Casimir inequalities for a spin-½ Heisenberg strip with four sites, one triangle and one square per cell

Each cell n ∈ ℤ has spins aₙ, bₙ, cₙ and dₙ of length ½ (ħ = 1), and

H = Σₙ [4 (aₙ·bₙ + aₙ·dₙ + aₙ·aₙ₊₁ + bₙ·cₙ + cₙ·dₙ) + dₙ·aₙ₊₁].

Bound the ground-state energy per cell, e, in exact rationals by adding angular momenta.

Bounds and percentage ranges are rounded outwards (lower ends down, upper ends up). The gap and percentages come from the printed bounds.

Averaged over n, let x = ⟨aₙ·bₙ⟩, y = ⟨aₙ·dₙ⟩, z = ⟨aₙ·aₙ₊₁⟩, u = ⟨bₙ·cₙ⟩, v = ⟨cₙ·dₙ⟩ and w = ⟨dₙ·aₙ₊₁⟩, so that e = 4x + 4y + 4z + 4u + 4v + w. A block here is two groups of spins, with one coupling inside each and one between them. The pairs in a group of total length A add up to [A(A + 1) − Σs(s + 1)]/2, and groups of lengths A ≥ B have a scalar product in [−B(A + 1), AB]. A block's lowest level is a linear inequality on the means, and a linear program combines these.

Single bonds give x ≥ −3/4, y ≥ −3/4, z ≥ −3/4, u ≥ −3/4, v ≥ −3/4 and w ≥ −3/4, so e ≥ −3 − 3 − 3 − 3 − 3 − 3/4 = −63/4 = −15.75.

Blocks of three spins:
- a₁·(b₁ + d₁) ≥ −½×(1 + 1), so x + y ≥ −1 (the last optimum had −3/2).
- a₁·(b₁ + a₂) ≥ −½×(1 + 1), so x + z ≥ −1 (was −3/2).
- a₁·(d₁ + a₂) ≥ −½×(1 + 1), so y + z ≥ −1 (was −3/2).
- (a₁ + d₁ + a₂)² ≥ 3/4 (spin ½ or more) puts its three pairs' sum at or above (3/4 − 3×3/4)/2, so y + z + w ≥ −3/4 (was −9/4).
- c₁·(b₁ + d₁) ≥ −½×(1 + 1), so u + v ≥ −1 (was −3/2).
Then e = 2(x + y) + 2(x + z) + (y + z) + (y + z + w) + 4(u + v) ≥ −2 − 2 − 1 − 3/4 − 4 = −39/4 = −9.75. An optimal point is x = −1/2, y = −1/2, z = −1/2, u = −1/2, v = −1/2, w = 1/4.

Blocks of four spins:
- a₁·(b₁ + d₁ + a₂) ≥ −½×(3/2 + 1), so x + y + z ≥ −5/4 (was −3/2).
Then e = (x + y) + 2(x + y + z) + (x + z) + (y + z + w) + 4(u + v) ≥ −1 − 5/2 − 1 − 3/4 − 4 = −37/4 = −9.25. An optimal point is x = −3/4, y = −1/4, z = −1/4, u = −1/4, v = −3/4, w = −1/4. Such blocks of five or six gain nothing in x, y, z, u, v and w alone.

Bring in the uncoupled p = ⟨bₙ·dₙ⟩ and q = ⟨bₙ·aₙ₊₁⟩, which must cancel in the end:
- With b₁ + d₁ + a₂ of length ½ or 3/2, 3 a₁·(b₁ + d₁ + a₂) + b₁·d₁ + b₁·a₂ + d₁·a₂ is at least −9/4 − 3/4 = −3 or −15/4 + 3/4 = −3, so 3x + 3y + 3z + w + p + q ≥ −3.
- With d₁ + a₂ of length 0 or 1, −2 b₁·(d₁ + a₂) + d₁·a₂ is at least 0 − 3/4 = −3/4 or −1 + 1/4 = −3/4, so w − 2p − 2q ≥ −3/4.
Then e = 2(x + y + z) + (2/3)(3x + 3y + 3z + w + p + q) + 4(u + v) + (1/3)(w − 2p − 2q) ≥ −5/2 − 2 − 4 − 1/4 = −35/4 = −8.75. An optimal point is x = −3/4, y = −1/4, z = −1/4, u = −1/4, v = −3/4, w = 1/4, p = 1/4, q = 1/4.

All two-group blocks of up to six among nine consecutive spins (ordered a₁, b₁, c₁, d₁, a₂, …), with 32 unknowns, stay at −35/4. The uncoupled p and q were picked with hindsight, by trying subsets of the means in this program's certificate.

From above, take products of blocks in which two groups at full length are coupled to their least total spin. The projection theorem gives the moments, and a bond between blocks has their product. Periods of 1 and 2 cells were searched.
- Single spins, repeated every two cells: point a₁, c₁, b₂, d₂ up and b₁, d₁, a₂, c₂ down. Then x = −1/4, y = −1/4, z = −1/4, u = −1/4, v = −1/4 and w = 1/4, so e ≤ −19/4 = −4.75.
- Pairs, repeated every cell: couple a₁ with b₁ to a singlet, so that ⟨a₁·b₁⟩ = −3/4; likewise c₁ with d₁. Then x = −3/4, y = 0, z = 0, u = 0, v = −3/4 and w = 0, so e ≤ −6.
- Up to five spins, repeated every cell: couple a₁ + c₁ (spin 1) with b₁ + d₁ (spin 1) to a singlet, so that, for example, ⟨a₁·b₁⟩ = −1/2. Then x = −1/2, y = −1/2, z = 0, u = −1/2, v = −1/2 and w = 0, so e ≤ −8.

Numerically, locally translation-invariant density matrices on 11 spins certify e ≥ −8.279 (1 s for the best cluster tried), and a matrix-product state of bond dimension 32 certifies e ≤ −8.249 (0.8 s). The gap between the rational bounds −35/4 and −8 is 0.750, about 9.1% of |e| ≈ 8.249. By the numerical bounds, the rational lower bound's own error is 62 to 67% of that gap.

The matrix-product state has x = −0.4711, y = −0.4592, z = −0.1533, u = −0.4894, v = −0.5091, w = 0.0792, p = 0.2496 and q = 0.0951 (uncertified). Its excess over −35/4 is the sum of each inequality's slack times its multiplier:

inequality | slack | multiplier | product
x + y + z ≥ −5/4 | 0.1664 | 2 | 0.3328
3x + 3y + 3z + w + p + q ≥ −3 | 0.1731 | 2/3 | 0.1154
u + v ≥ −1 | 0.0015 | 4 | 0.0060
w − 2p − 2q ≥ −3/4 | 0.1398 | 1/3 | 0.0466

These products, from the rounded means, add up to 0.5008.

With coupling J on the w bonds, e = 4x + 4y + 4z + 4u + 4v + Jw. Keep to coupled pairs. Other blocks then matter too:
- a₂·(d₁ + b₂) ≥ −½×(1 + 1), so x + w ≥ −1.

J | optimal x, y, z, u, v, w | e ≥
0 to 8 | −3/4, −1/4, −1/4, −1/4, −3/4, −1/4 | −9 − (1/4)J
8 to 16 | −1/4, −1/4, 1/4, −3/4, −1/4, −3/4 | −5 − (3/4)J